Inner projections for two particles on a sphere around a magnetic monopole, with softened dipolar repulsion

Two charged particles on a sphere that is pierced evenly by five flux quanta have H = ½(π₁² + π₂²) + V, with V = 20/(1 + r³) along the chord r, for unit radius. The π are kinetic momenta, every Landau level is kept, and there is no Zeeman term. E is the lowest level with total angular momentum 0, whose states are spatially antisymmetric.

Bounds are rounded outwards (lower ones down, upper ones up). Gaps come from the printed numbers.

Write the state as f(r) times the free state in the lowest Landau level. On f, H = 5/2 + K + V, and means ⟨…⟩ have the weight r¹¹ on [0, 2]. Here Krᵏ = ¼k(k + 12) rᵏ − k(k + 10) rᵏ⁻², so Kr² = −24 + 7r² and Kr³ = −39r + (45/4)r³. Its levels are 0, 7, 16, … ⟨Krᵏ⟩ = 0 and ⟨r⟩ = 24/13 give ⟨r²⟩ = 24/7, ⟨r³⟩ = 32/5, ⟨r⁴⟩ = 12, ⟨r⁵⟩ = 384/17, ⟨r⁶⟩ = 128/3, ⟨r⁷⟩ = 1536/19, ⟨r⁸⟩ = 768/5 and ⟨r⁹⟩ = 2048/7.

Schwarz's inequality gives V ≥ |g⟩⟨g|/⟨g²/V⟩ for any g. Choosing g = (K − ε)f makes this weaker repulsion solvable: it lifts as many of K's levels above ε as the quadratic form G = ⟨fg⟩ + ⟨g²/V⟩ has negative directions. Try f = 1, with Kf = 0 and 1/V = (1 + r³)/20:
⟨(1 + r³)f²⟩ = ⟨1 + r³⟩ = 1 + 32/5 = 37/5.
So G = (37/100)ε² − ε, negative from 0 to 2.703. Hence E − 5/2 ≥ 2.702.

At ε = 2.763, one level must be lifted:
f = 1 + 1.1r² − 0.21r³
g = −29.163 + 8.19r + 4.6607r² − 1.78227r³
⟨fg⟩ ≈ ⟨−29.163 + 8.19r − 27.4186r² + 13.35096r³ + 3.40687r⁴ − 2.939244r⁵ + 0.3742767r⁶⟩ ≈ −32.1442
⟨g²/V⟩ ≈ ⟨42.524028 − 23.884497r − 10.238194r² + 51.538776r³ − 24.25807r⁴ − 11.068857r⁵ + 9.1735716r⁶ − 0.37357291r⁷ − 0.83066258r⁸ + 0.15882432r⁹⟩ ≈ 32.1356.
G ≈ −0.0086 < 0, so E − 5/2 ≥ 2.763. Bazley's projection on 1, 2, 4 and 8 of K's eigenfunctions gives 2.702, 2.7628, 2.76389264 and 2.763892794.

Building f from the first n of 1, r², r³, …, with Rayleigh–Ritz in the same, encloses E − 5/2. Gaps are relative to V's shift of this level, about 2.76.
n | lower | upper | gap | time
2 | 2.7628 | 2.7643 | 0.054% | 9 ms
3 | 2.7638893 | 2.7638934 | 0.00015% | 10 ms
4 | 2.76389203 | 2.76389295 | 3.3×10⁻⁵% | 10 ms
6 | 2.7638927933 | 2.7638927955 | 8.0×10⁻⁸% | 20 ms
So, with Bazley's lower bound, 5.263892794 ≤ E ≤ 5.2638927955.